Bottom of the lowest band, from local energies, in a hexagonal lattice with space group P6̄2c

A particle in the infinite continuum has H = −∇² + V, where

V = −2 C₁ + C₂
C₁ = [sin x − sin y − sin(x − y)] sin z
C₂ = sin(2x − y) − sin(x − 2y) − sin(x + y)

The coordinates are the phases bᵢ·r of the cell's reciprocal basis, so ∇² = ∂x² + ∂x∂y + ∂y² + 1.5∂z², with energies in units of ħ²b₁²/2m. Reciprocal vectors G = (h, j, l) have integer entries, and |G|² = h² + hj + j² + 1.5l². Bound the least energy E₀, which is measured from V's mean.

Bounds are rounded outwards (lower ones down, upper ones up). Percentages come from the printed numbers.

Term by term V ≥ −(2×3 + 1×3) = −9, and subdividing the cell proves V ≥ v = −5.2. To improve on E₀ ≥ −5.2, write H = (∇ + ∇S)†·(∇ + ∇S) + ε, with S real and periodic. Here ε = V + ∇²S − |∇S|² is the local energy of exp(−S). The first term is nonnegative and annihilates exp(−S), so min ε ≤ E₀ ≤ max ε (Barta).

Build S from C₁ and C₂. Each symmetrized wave C below has −∇²C = tC, so its coefficient in ∇Cᵢ·∇Cⱼ is that in CᵢCⱼ times (tᵢ + tⱼ − t)/2.

wave | t | size at most
C₁ | 2.5 | 3
C₂ | 3 | 3
C₃ = cos x + cos y + cos(x − y) | 1 | 3
C₄ = cos(2x − y) + cos(x − 2y) + cos(x + y) | 3 | 3
C₅ = cos 2x + cos 2y + cos(2x − 2y) | 4 | 3
C₆ = cos 2z | 6 | 1
C₇ = [cos x + cos y + cos(x − y)] cos 2z | 7 | 3
C₈ = [cos(3x − 2y) − cos(3x − y) − cos(2x − 3y) + cos(2x + y) + cos(x − 3y) − cos(x + 2y)] sin z | 8.5 | 6
C₉ = cos 3x + cos 3y + cos(3x − 3y) | 9 | 3
C₁₀ = [cos(2x − y) + cos(x − 2y) + cos(x + y)] cos 2z | 9 | 3
C₁₁ = [cos 2x + cos 2y + cos(2x − 2y)] cos 2z | 10 | 3
C₁₂ = cos(4x − 2y) + cos(2x − 4y) + cos(2x + 2y) | 12 | 3

C₁² = 3/4 − (1/2) C₃ + (1/2) C₄ − (1/4) C₅ − (3/4) C₆ + (1/2) C₇ − (1/2) C₁₀ + (1/4) C₁₁, so |∇C₁|² = 15/8 − C₃ + (1/2) C₄ − (1/8) C₅ + (3/8) C₆ − (1/2) C₇ + C₁₀ − (5/8) C₁₁
C₁C₂ = (1/2) C₈, so ∇C₁·∇C₂ = −(3/4) C₈
C₂² = 3/2 − C₄ + C₉ − (1/2) C₁₂, so |∇C₂|² = 9/2 − (3/2) C₄ − (3/2) C₉ + (3/2) C₁₂

For S = s₁C₁ + s₂C₂, ε has mean −1.875 s₁² − 4.5 s₂², and its terms include C₁ times −2 − 2.5 s₁ and C₂ times 1 − 3 s₂.

The coefficients −0.8 and 1/3 would make ∇²S cancel V. Tuned for a term-by-term estimate, S = −0.28 C₁ + 0.18 C₂ gives
ε = −0.2928 − 1.3 C₁ + 0.46 C₂ + 0.0784 C₃ + 0.0094 C₄ + 0.0098 C₅ − 0.0294 C₆ + 0.0392 C₇ − 0.0756 C₈ + 0.0486 C₉ − 0.0784 C₁₀ + 0.049 C₁₁ − 0.0486 C₁₂.
The waves add up to at most 6.848 in size, so E₀ ≥ −7.15, which is no better than v.

Tuned for the true minimum, S = −0.42 C₁ + 0.15 C₂ gives
ε = −0.432 − 0.95 C₁ + 0.55 C₂ + 0.1764 C₃ − 0.05445 C₄ + 0.02205 C₅ − 0.06615 C₆ + 0.0882 C₇ − 0.0945 C₈ + 0.03375 C₉ − 0.1764 C₁₀ + 0.11025 C₁₁ − 0.03375 C₁₂.
Subdivision proves −2.64 ≤ ε ≤ 2.5 everywhere.

Since min ε is concave in S, it can be maximized numerically, and then proved by subdivision. The listed waves join S in order of their terms' sizes in the last ε above. The shortfall is measured from the upper end of −1.6289 ≤ E₀ ≤ −1.6288, which Ritz's method and a Schur complement give in 659 fully symmetric functions (the ground state is positive, so it has that symmetry).

waves in S | rounded coefficients of C₁, C₂ | E₀ ≥ | relative shortfall | time
C₁ and C₂ | −0.42, 0.14 | −2.64 | 62% | 74 ms
+ C₃, C₈ | −0.43, 0.16 | −2.27 | 39% | 0.6 s
+ C₇, C₁₀, C₁₁ | −0.54, 0.19 | −1.99 | 22% | 4.3 s
+ C₄, C₅, C₆, C₉, C₁₂ | −0.56, 0.20 | −1.86 | 14% | 0.7 s
+ 12 more from the previous row's ε | −0.63, 0.21 | −1.728 | 6.1% | 0.99 s

Second-order perturbation theory gives −2²×(3/4)/2.5 − 1²×(3/2)/3 ≈ −1.700, which is provably too low, by about 4.4% of |E₀|.

Scale V by λ, and compare the first row's bound and relative shortfall with those of the Schur complement on the 5 functions of least t, which lowers λV among the rest to a floor proved afresh for each λ. Barta's bounds use the unrounded coefficients.

λ | E₀ at most | floor of λV | rounded coefficients in S | Barta | Schur
0.25 | −0.10753 | −1.3 | −0.17, 0.067 | −0.323 (200%) | −0.10796 (0.40%)
1 | −1.6288 | −5.2 | −0.42, 0.14 | −2.64 (62%) | −2.10 (29%)
4 | −12.8 | −20.8 | −0.93, 0.23 | −15.0 (17%) | −19.7 (54%)
16 | −66.7 | −83.2 | −1.9, 0.32 | −70.8 (6.1%) | −94.5 (42%)

Barta's bound is the higher only at λ = 4 and 16.